A ring of 24 squares around 1/3 of a flux quantum

· A B C · · ·
D E F G H · ·
· I ○ ○ J K ·
· L M N O P ·
Q R S T U V W
X · · · · · ·

A flux f = 1/3 threads the hole ○, and the lettered unit squares are field-free, with Neumann walls. Bound the lowest eigenvalue λ₁ of the continuum magnetic Laplacian.

Bounds, including those on the difference between two levels, are rounded outwards (lower ones down, upper ones up). Gaps and that difference come from the printed bounds.

For an upper bound, let ψ have constant modulus, and let its phase change only across the strips from the hole to the outside: I of length 1; BF, CG, JK, MS and NT of length 2. They add like resistors, to Σ1/length = 7/2, so λ₁ ≤ (2π/3)²/(24×7/2) ≤ 0.0523.

From below, split ψ into its means on the squares and a remainder, which costs at least π². That gives 1/λ₁ ≤ 1/a + 1/π², where a is the lowest level of the squares' graph Laplacian, with the phase 2π/3 on LM and RS. Less 0.0221, that matrix has these Gaussian pivots:

square | neighbours | diagonal | pivot
A | B E | 1.9779 | 1.978
B | A C F | 2.9779 | 2.472
C | B G | 1.9779 | 1.573
D | E | 0.9779 | 0.978
E | A D F I | 3.9779 | 2.320
F | B E G | 2.9779 | 1.788
G | C F H | 2.9779 | 1.350
H | G J | 1.9779 | 1.237
I | E L | 1.9779 | 1.134
J | H K O | 2.9779 | 2.103
K | J P | 1.9779 | 1.502
L | I M R | 2.9779 | 2.059
M | L N S | 2.9779 | 2.492
N | M O T | 2.9779 | 2.577
O | J N P U | 3.9779 | 2.962
P | K O V | 2.9779 | 1.720
Q | R X | 1.9779 | 1.978
R | L Q S | 2.9779 | 1.872
S | M R T | 2.9779 | 1.699
T | N S U | 2.9779 | 1.628
U | O T V | 2.9779 | 1.602
V | P U W | 2.9779 | 1.243
W | V | 0.9779 | 0.173
X | Q | 0.9779 | 0.00097

All 24 are positive, so a > 0.0221 and λ₁ ≥ 0.0220. On Crouzeix–Raviart triangles of diameter h:

h | edges | Liu's bound | linear Ritz | gap/Ritz | time
1 | 161 | 0.0245 | 0.0314 | 22% | 20 ms
1/2 | 610 | 0.0262 | 0.0291 | 10% | 50 ms
1/4 | 2372 | 0.0270 | 0.0282 | 4.3% | 90 ms
1/8 | 9352 | 0.02735 | 0.02780 | 1.6% | 0.4 s

Given Liu's bound on a higher level, Lehmann–Goerisch with quartic elements encloses two.

f | graph bound | given | λ₁ | λ₂ | strips' bound
1/12 | 0.00144 | λ₃ ≥ 0.226 | 0.001799 to 0.001800 | 0.1740 to 0.1741 | π²/3024 ≤ 0.00327
1/6 | 0.00576 | λ₃ ≥ 0.239 | 0.007146 to 0.007147 | 0.1537 to 0.1538 | π²/756 ≤ 0.0131
1/4 | 0.0126 | λ₃ ≥ 0.251 | 0.01586 to 0.01587 | 0.1312 to 0.1313 | π²/336 ≤ 0.0294
1/3 | 0.0220 | λ₃ ≥ 0.26 | 0.02757 to 0.02758 | 0.1089 to 0.1090 | π²/189 ≤ 0.0523
5/12 | 0.0325 | λ₃ ≥ 0.265 | 0.04110 to 0.04111 | 0.08876 to 0.08877 | 25π²/3024 ≤ 0.0816
1/2 | 0.0392 | λ₃ ≥ 0.267 | 0.04996 to 0.04997 | 0.07763 to 0.07764 | π²/84 ≤ 0.118

At f = 1/2 they avoid crossing by 0.0276 to 0.0277, and the lower quartic state has these probabilities, in percent and uncertified:

   ·  0.1 <0.1  0.2    ·    ·    ·
 0.4  0.3  0.1  0.5  2.0    ·    ·
   ·  1.8    ○    ○  4.2  5.2    ·
   ·  4.6  5.7  6.2  6.1  6.4    ·
 7.1  6.4  6.4  6.7  6.9  7.3  7.8
 7.6    ·    ·    ·    ·    ·    ·